Quantum Max Cut on a graph with 9 vertices and 11 edges

On 9 qubits, hᵢⱼ = (1 − SWAPᵢⱼ)/2 projects on a singlet. Bound the top eigenvalue λ of Σ hᵢⱼ over the 11 edges 1–2, 2–3, 3–4, 3–6, 4–5, 4–8, 5–6, 6–7, 7–8, 7–9, 8–9.

Bounds are rounded outwards (lower ones down, upper ones up). Percentages come from the printed bounds, and the share of λ that the matching achieves is rounded down.

Any state's score bounds λ from below. A maximum cut, {1,3,5,7,8} | {2,4,6,9}, misses 7–8, and scores 10/2 as a product state. Singlets on the matching 2–3, 4–8, 5–6, 7–9 leave 1/4 on the other edges, and score 4 + 7/4 = 5.75.

From above, a star of d edges has Σh ≤ (d+1)/2, so the positive parts of 2⟨h⟩ − 1 form a fractional matching. Its dual, yᵢ + yⱼ ≥ 1 with y = 1 on {2,4,6} and 1/2 on {7,8,9} (0 elsewhere), gives λ ≤ (11 + 4.5)/2 = 7.75.

Squares of Hermitian operators are nonnegative, and expand by h² = h and {hᵢⱼ, hᵢₖ} = (hᵢⱼ + hᵢₖ − hⱼₖ)/2. Images are under (4 6)(7 8).
  (3 − 2(h₁₂ + h₂₃))² = 9 − 6(h₁₂ + h₂₃) − 2h₁₃, weight 1
  (2 − (h₃₄ + h₄₅ + h₄₈))² = 4 − 2(h₃₄ + h₄₅ + h₄₈) − 0.5(h₃₅ + h₃₈ + h₅₈), weight 3, 2 images
  (3 − 2(h₇₈ + h₇₉ + h₈₉))² = 9 − 6(h₇₈ + h₇₉ + h₈₉), weight 1
The weighted sum is ≥ 0, with constant 9 + 2×3×4 + 9 = 42. Dropping non-edges, each coefficient of −h should reach 6:
  1–2: 6
  2–3: 6
  3–4, 3–6: 3×2 = 6
  4–5, 5–6: 3×2 = 6
  4–8, 6–7: 3×2 = 6
  7–8: 6
  7–9, 8–9: 6
So λ ≤ 42/6 = 7.

Diagonalization certifies 6.76873 ≤ λ ≤ 6.76874. Measured from the lower end, the stars are 14% off and these squares 3.4%. At level k of a hierarchy, a semidefinite program finds the best sum of squares of degree-k polynomials in Paulis or swaps:
  Pauli level 1 (24 moments): λ ≤ 9.5387, 41% off
  swap level 1 (232 moments): λ ≤ 6.8450, 1.1% off
  Pauli level 2 (232 moments, 0.1 s): λ ≤ 6.7848, 0.24% off
  swap level 1 plus products of two edges (480 moments, 0.4 s): λ ≤ 6.76874, <0.001% off

Uncertified ⟨h⟩ at swap level 1 (in brackets, the top eigenstate), for one edge of each symmetry class: 0.84 (0.89) on 1–2, 0.61 (0.55) on 2–3, 0.60 (0.61) on 3–4, 0.68 (0.67) on 4–5, 0.67 (0.65) on 4–8, 0.09 (0.05) on 7–8, 0.70 (0.71) on 7–9.

Total spin 9/2 scores 0. For each lower total spin S, the top eigenvalue, and its bound from swap level 1 with ⟨hS²⟩ = S(S+1)⟨h⟩ imposed:
  S = 7/2, irrep [8,1], dimension 9 − 1 = 8: x/2 ≈ 2.573, where x³ − 9x² + 21x − 6 = 0; bound 2.577
  S = 5/2, irrep [7,2], dimension 36 − 9 = 27: 4.530; bound 4.713
  S = 3/2, irrep [6,3], dimension 84 − 36 = 48: 5.917; bound 6.152
  S = 1/2, irrep [5,4], dimension 126 − 84 = 42: 6.769; bound 6.840
Only S = 1/2 has a bound reaching λ.

By the printed squares alone, the matching achieves 5.75/7 ≥ 82.1% of λ.